A contact force in a linear-plus-quartic potential

(a) A particle on the line has H = −d²/dx² − 4δ(x) + V with V = x⁴ + |x| (ħ²/2m = 1). Enclose its lowest energy E₀.
(b) As in (a), with V = 2x⁴ + |x|.
(c) As in (a), with V = 4x⁴ + |x|.

Bounds are rounded outwards (lower ones down, upper ones up). Gaps and percentages come from the rounded numbers as printed.

(a) The ground state is even, so work on x > 0. The energy is ∫(ψ′² + Vψ²) − 2ψ(0)². Completing the square with any W gives ∫((ψ′ + Wψ)² + Uψ²), with U = V + W′ − W², plus a boundary term. The boundary term is (W(0) − 2)ψ(0)², so W(0) = 2 gives E₀ ≥ inf U.

For W = 2, U = x⁴ + x − 4, and
  U + 4 = x⁴ + x ≥ 0
so E₀ ≥ −4.

With W = 2 + ax, inf U is largest near a = 0.256. For W = 2 + x/4, U = x⁴ + x + 1/4 − (x²/16 + x + 4), and
  U + 844/225 = x⁴ − x²/16 + 1/900 = (x² − 1/30)² + x²/240 ≥ 0
so E₀ ≥ −844/225 > −3.752.

With W = 2 + ax + bx², inf U is largest near a = 0.267 and b = 0.126. For W = 2 + 4x/15 + 2x²/15, U = x⁴ + x + 4x/15 + 4/15 − (4x⁴/225 + 16x³/225 + 136x²/225 + 16x/15 + 4), and
  U + 56/15 = 221x⁴/225 − 16x³/225 − 136x²/225 + x/5 = x(x − 1/2)²(221x/225 + 23/40) + (121/360)x(x − 9/22)² ≥ 0
so E₀ ≥ −56/15 > −3.734.

Upper bound. In this form of the energy a trial state needs no condition at 0. Take ψ = (1 + 9x/8)φ with φ = e^(−3x), so that ψ′/φ = −27x/8 − 15/8. Averaging over the normalized φ², ⟨xⁿ⁺¹⟩/⟨xⁿ⟩ = (n + 1)/6, so ⟨x⟩ = 1/6, ⟨x²⟩ = 1/18, ⟨x³⟩ = 1/36, ⟨x⁴⟩ = 1/54, ⟨x⁵⟩ = 5/324 and ⟨x⁶⟩ = 5/324. Then
  norm = ⟨81x²/64 + 9x/4 + 1⟩ = 9/128 + 3/8 + 1 = 185/128
  kinetic = ⟨729x²/64 + 405x/32 + 225/64⟩ = 81/128 + 135/64 + 225/64 = 801/128
  potential = ⟨81x⁶/64 + 9x⁵/4 + x⁴ + 81x³/64 + 9x²/4 + x⟩ = 5/256 + 5/144 + 1/54 + 9/256 + 1/8 + 1/6 = 1381/3456
Also ψ(0)²/∫φ² = 6, so E₀ ≤ (801/128 + 1381/3456 − 12)/(185/128) = −18464/4995 < −3.696.

So −3.734 ≤ E₀ ≤ −3.696, a gap of 13% of the height above the sum of min V and the bare contact level (0.296). Numerically (uncertified) E₀ ≈ −3.7041. On the same scale the lower bounds −4.000, −3.752 and −3.734 miss it by 100%, 16% and 10%, and the upper by 2.7%.

(b) The boundary term is (W(0) − 2)ψ(0)², so W(0) = 2 gives E₀ ≥ inf U.

For W = 2, U = 2x⁴ + x − 4, and
  U + 4 = 2x⁴ + x ≥ 0
so E₀ ≥ −4.

With W = 2 + ax, inf U is largest near a = 0.270. For W = 2 + x/4, U = 2x⁴ + x + 1/4 − (x²/16 + x + 4), and
  U + 3001/800 = 2x⁴ − x²/16 + 1/800 = 2(x² − 1/40)² + 3x²/80 ≥ 0
so E₀ ≥ −3001/800 > −3.752.

With W = 2 + ax + bx², inf U is largest near a = 0.290 and b = 0.250. For W = 2 + 17x/60 + 4x²/15, U = 2x⁴ + x + 8x/15 + 17/60 − (16x⁴/225 + 34x³/225 + 4129x²/3600 + 17x/15 + 4), and
  U + 93/25 = x(x − 1/2)²(434x/225 + 16/9) + (4/27)(x − 3/20)² + x²/2160 ≥ 0
so E₀ ≥ −93/25 = −3.72.

Upper bound. Take ψ = (1 + x)φ with φ = e^(−3x), so that ψ′/φ = −3x − 2. Averaging over the normalized φ², ⟨xⁿ⁺¹⟩/⟨xⁿ⟩ = (n + 1)/6, so ⟨x⟩ = 1/6, ⟨x²⟩ = 1/18, ⟨x³⟩ = 1/36, ⟨x⁴⟩ = 1/54, ⟨x⁵⟩ = 5/324 and ⟨x⁶⟩ = 5/324. Then
  norm = ⟨x² + 2x + 1⟩ = 1/18 + 1/3 + 1 = 25/18
  kinetic = ⟨9x² + 12x + 4⟩ = 1/2 + 2 + 4 = 13/2
  potential = ⟨2x⁶ + 4x⁵ + 2x⁴ + x³ + 2x² + x⟩ = 5/162 + 5/81 + 1/27 + 1/36 + 1/9 + 1/6 = 47/108
Also ψ(0)²/∫φ² = 6, so E₀ ≤ (13/2 + 47/108 − 12)/(25/18) = −547/150 < −3.646.

So −3.720 ≤ E₀ ≤ −3.646, a gap of 22% of the height above the sum of min V and the bare contact level (0.337). Numerically (uncertified) E₀ ≈ −3.6627. On the same scale the lower bounds −4.000, −3.752 and −3.720 miss it by 100%, 26% and 17%, and the upper by 5.0%.

(c) The boundary term is (W(0) − 2)ψ(0)², so W(0) = 2 gives E₀ ≥ inf U.

For W = 2, U = 4x⁴ + x − 4, and
  U + 4 = 4x⁴ + x ≥ 0
so E₀ ≥ −4.

With W = 2 + ax, inf U is largest near a = 0.296. For W = 2 + x/4, U = 4x⁴ + x + 1/4 − (x²/16 + x + 4), and
  U + 94/25 = 4x⁴ − x²/16 + 1/100 = 4(x² − 1/20)² + 27x²/80 ≥ 0
so E₀ ≥ −94/25 = −3.76.

With W = 2 + ax + bx², inf U is largest near a = 0.331 and b = 0.468. For W = 2 + 13x/40 + x²/2, U = 4x⁴ + x + x + 13/40 − (x⁴/4 + 13x³/40 + 3369x²/1600 + 13x/10 + 4), and
  U + 147/40 = 15x⁴/4 − 13x³/40 − 3369x²/1600 + 7x/10 = (15/4)x²(x − 1/2)² + (137/40)x(x − 9/20)² + 63x²/1600 + 103x/16000 ≥ 0
so E₀ ≥ −147/40 = −3.675.

Upper bound. Take ψ = (1 + 7x/4)φ with φ = e^(−7x/2), so that ψ′/φ = −49x/8 − 7/4. Averaging over the normalized φ², ⟨xⁿ⁺¹⟩/⟨xⁿ⟩ = (n + 1)/7, so ⟨x⟩ = 1/7, ⟨x²⟩ = 2/49, ⟨x³⟩ = 6/343, ⟨x⁴⟩ = 24/2401, ⟨x⁵⟩ = 120/16807 and ⟨x⁶⟩ = 720/117649. Then
  norm = ⟨49x²/16 + 7x/2 + 1⟩ = 1/8 + 1/2 + 1 = 13/8
  kinetic = ⟨2401x²/64 + 343x/16 + 49/16⟩ = 49/32 + 49/16 + 49/16 = 245/32
  potential = ⟨49x⁶/4 + 14x⁵ + 4x⁴ + 49x³/16 + 7x²/2 + x⟩ = 180/2401 + 240/2401 + 96/2401 + 3/56 + 1/7 + 1/7 = 10645/19208
Also ψ(0)²/∫φ² = 7, so E₀ ≤ (245/32 + 10645/19208 − 14)/(13/8) < −3.562.

So −3.675 ≤ E₀ ≤ −3.562, a gap of 28% of the height above the sum of min V and the bare contact level (0.406). Numerically (uncertified) E₀ ≈ −3.5943. On the same scale the lower bounds −4.000, −3.760 and −3.675 miss it by 100%, 41% and 20%, and the upper by 8.0%.